Saturation field of competing exchange on a six-coordinated hexagonal net, J = (−1, 1)

Spins 1/2 sit on an infinite six-coordinated hexagonal net. Its 3D cell has three sites (A1 to A3), and A1(0,0,1) is A1 shifted by (0,0,1) cells. Each cell's nine bonds form two symmetry classes:
class 1, J₁ = −1: A1–A1(0,0,1), A2–A2(0,0,1), A3–A3(0,0,1) (making chains)
class 2, J₂ = 1: A1–A2, A1–A2(−1,0,0), A1–A3(0,0,−2), A1–A3(0,1,−2), A2–A3, A2–A3(1,1,0) (making separate nets)
H = Σ J Sᵢ·Sⱼ − h Σ Sᶻᵢ counts each bond once, with ħ = 1. Bound h*, the least h at which the fully polarized state is a ground state.

Bounds are rounded outwards (lower ones down, upper ones up). Gaps come from the printed bounds.

Let p₁, p₂ average the singlet projector Π = 1/4 − S·S by class, and n average ν = 1/2 − Sᶻ. A cell's energy exceeds the polarized state's by 3p₁ − 6p₂ + 3hn. Since 0 ≤ Πᵢⱼ ≤ νᵢ + νⱼ, and the antiferromagnetic couplings sum to 4 at A1, h* ≤ 4.

Give a magnon, or one flipped spin, the amplitudes u = −1, 0, 1 on A1, A2, A3 in every cell. A bond's Π is then (Δu)²/2, and by class Σ(Δu)² is 0 and 4 × 1² + 2 × 2² = 12. So h* ≥ 12/(2 × 2) = 3.

This optimized state lies below the polarized one for h under its entry, by interval arithmetic.
state | h* ≥
one magnon, with Bloch phases (0°, 0°, 43°) per cell | 3.439
A search for compact bound states of two, three or four magnons found none that beats one magnon.

Spread the coefficients of 3p₁ − 6p₂ + 3hn over a cluster to make an operator W, perhaps with added terms whose weights cancel over equivalent places. If W ≥ 0, then summing its symmetry copies shows that no state lies below the polarized one, so h* ≤ h. Here is one of 24 clusters tried with tuned weights, the best trade-off of bound and simplicity in its size range:
I, a pentagon: A1, A2, A3, A3(0,0,−1), A3(0,0,−2)
The table has the best h at which a search by Newton's method certified each, to 0.001, with the number of free weights in brackets.
cluster | sites | equal weights | tuned weights | added pair terms | added three-site terms | gap relative to 3.439 | seconds
I | 5 | 5.543 | 3.442 (3) | 3.441 (5) | 3.441 (6) | 0.058% | 0.5

At h = 3.45, number the sites of I from 1 to 5 and share out these weights evenly:
Π, class 1, total 3: 3 over 3–4, 4–5
Π, class 2, total −6: −1.944 over 1–2; −4.056 over 1–5, 2–3
ν, total 10.35: 7.347 over 1, 2; 3.438 over 3, 5; −0.435 over 4
With 1 to 5 flipped spins, W's lowest levels are 0.0056, 0.047, 0.0053, 3.5, 10. Interval Cholesky factorization proves W ≥ 0.0052 outside the polarized state, where it vanishes, so h* ≤ 3.45. The table's 3.442 comes from a separate certificate at that h, with the weights tuned to seven decimals.

The best upper bound is the table's entry for I with added pair terms, whose certificate isn't printed. So 3.439 ≤ h* ≤ 3.441. The two sides are only 0.002 apart.